Five protons in the 0h11/2 shell with a schematic force: bounds on the ground state

Five protons occupy one j = 11/2 orbit, a finite basis of 12 states. In MeV,
H = −2 n₀ + n₂ + 3 n₄ + 2 n₆ − 2 n₈ − 2 n₁₀,
where n_J counts the pairs of angular momentum J = 0, 2, …, 10. Bound E, the lowest of the 49 levels with any total spin I.

Bounds are rounded outwards (lower ones down, upper ones up), and the certificate's collected terms down. Gaps and percentages come from the printed numbers.

⟨H⟩ depends only on the mean n_J ≥ 0, so minimizing it under any conditions that every state obeys bounds E from below. There are 5·4/2 = 10 pairs, so E ≥ 10·(−2) = −20. That minimum has n₀ = 10.

The square of the rank-k multipole operator (k = 1, …, 11) can't be negative. Recoupled into pairs, it is G_k = 5 + 2 Σ R_k(J) n_J ≥ 0, with R_k(J) = −12{11/2 11/2 J; 11/2 11/2 k} (a 6j symbol). With v particles unpaired (the seniority), the quasi-spin Casimir gives n₀ = (5 − v)(9 − v)/24. The levels divide into 1 with v = 1, 14 with v = 3 and 34 with v = 5, so n₀ ≤ 4/3.

Of these 12 inequalities the minimum violates seven. Each step imposes the violated one that raises the bound most. Bounds come from the unrounded minima.
1. G₁ = 5 − (286 n₀ + 262 n₂ + 206 n₄ + 118 n₆ − 2 n₈ − 154 n₁₀)/143 is −15 there. Imposing G₁ ≥ 0 gains nothing, but moves the minimum to n₀ = 245/96 and n₈ = 715/96.
2. G₃ = 5 − (6006 n₀ + 3198 n₂ − 1058 n₄ − 2730 n₆ + 294 n₈ + 2574 n₁₀)/3003 is −5/6 there. Imposing G₃ ≥ 0 gains nothing, but moves the minimum to n₀ ≈ 2.11 and n₈ ≈ 7.89.
3. G₇ = 5 − (461890 n₀ − 204782 n₂ + 127585 n₄ − 114855 n₆ + 182055 n₈ + 27775 n₁₀)/230945 is −5.44 there. Imposing G₇ ≥ 0 gains nothing, but moves the minimum to n₀ ≈ 0.227, n₈ ≈ 5.05 and n₁₀ ≈ 4.73.
4. G₂ = 5 + (10010 n₀ + 7562 n₂ + 2690 n₄ − 2590 n₆ − 5110 n₈ − 550 n₁₀)/5005 is −0.22 there. Imposing G₂ ≥ 0 gives E ≥ −19.62, at n₀ ≈ 0.299, n₆ ≈ 0.0957, n₈ ≈ 4.93 and n₁₀ ≈ 4.67.
Now all 12 hold, and G₁ is no longer tight. For a certificate, subtract the conditions with rounded multipliers, collect terms, and give all 10 pairs the lowest coefficient:
H ≥ H − 2.51 G₃ − 0.451 G₇ − 1.76 G₂
≥ −23.6050 + 0.4020 n₀ + 0.6139 n₂ + 1.4189 n₄ + 0.4046 n₆ + 0.3981 n₈ + 0.3990 n₁₀
≥ −23.6050 + 10·0.3981 ≥ −19.63. The unrounded certificate, which isn't printed, proves the stronger −19.62.
Leaving out one group at a time, the linear program falls to −20.00 without the even-rank G_k and to −20.00 without the odd-rank G_k, and can spare seniority.

Trial states in this sector bound E from above. The one of seniority 1, with n_J ≈ 1.33, 0.67, 1.20, 1.73, 2.27, 2.80, gives E ≤ −5.06. The best vector in 49 determinants (8 ms), with n_J ≈ 0, 0, 0.43, 1.35, 2.88, 5.34, gives E ≤ −12.45. The best vector's excess of 7.18 MeV over −19.63 comes from the certificate's terms (multiplier times value in the unrounded state), led by 2.51·1.52 for G₃ (53%), 1.76·1.00 for G₂ (25%), 0.451·2.52 for G₇ (16%) and 1.0208·0.428 for n₄ (6%).

For O of the form a†a†a† (T1) or a†a†a (T2), the three-body terms of O†O + OO† ≥ 0 cancel, which leaves 28 matrix conditions on the n_J, of size ≤ 6. Step 4 violates 13, above all T2 at rank 7/2. That one implies −124 n₀ + 243 n₂ − 6 n₄ + 133 n₆ − 73 n₈ + 12 n₁₀ ≥ 0, where step 4 has −328, and this cut alone gives −16.49. With all 28, a minimum (uncertified) has n_J ≈ 0.00, 0.04, 0.42, 1.22, 2.90, 5.41.
conditions | E ≥ | gap | time
sum rules | −20.00 | 80% | <1 ms
linear program | −19.62 | 76% | 1 ms
+ T1 | −13.97 | 16% | 20 ms
+ T2 | −12.89 | 4.7% | 50 ms
Gaps to the upper bound are shares of the 9.42 MeV of binding below −3.03, the mean energy of all states. So −12.89 ≤ E ≤ −12.45 MeV, with the lower bound from the T2 row, whose own certificate isn't printed.

At fixed I, Σ J(J + 1) n_J is fixed too, and each spin gets its own two lower bounds and upper bound. Here are eight of them.
I | levels | linear program | + T1, T2 | E ≤
19/2 | 4 | −15.42 | −10.60 | −7.71
21/2 | 3 | −15.81 | −11.00 | −6.04
23/2 | 3 | −16.24 | −11.39 | −6.54
25/2 | 2 | −15.89 | −9.05 | −6.33
27/2 | 2 | −17.21 | −11.99 | −10.53
29/2 | 1 | −16.92 | −10.68 | −7.10
31/2 | 1 | −17.46 | −11.40 | −9.66
35/2 | 1 | −18.65 | −12.83 | −12.45
The ground state lies at or below −12.45. Run on all 17 possible spins, listed or not, the linear program leaves 3/2 ≤ I ≤ 35/2 for it, the least bound among the rest being −9.32 at I = 1/2. Adding T1 and T2 proves that I = 35/2, the least bound among the rest being −11.99 at I = 27/2. The least of all the spins' bounds, at I = 35/2, sharpens the result to E ≥ −12.83 MeV.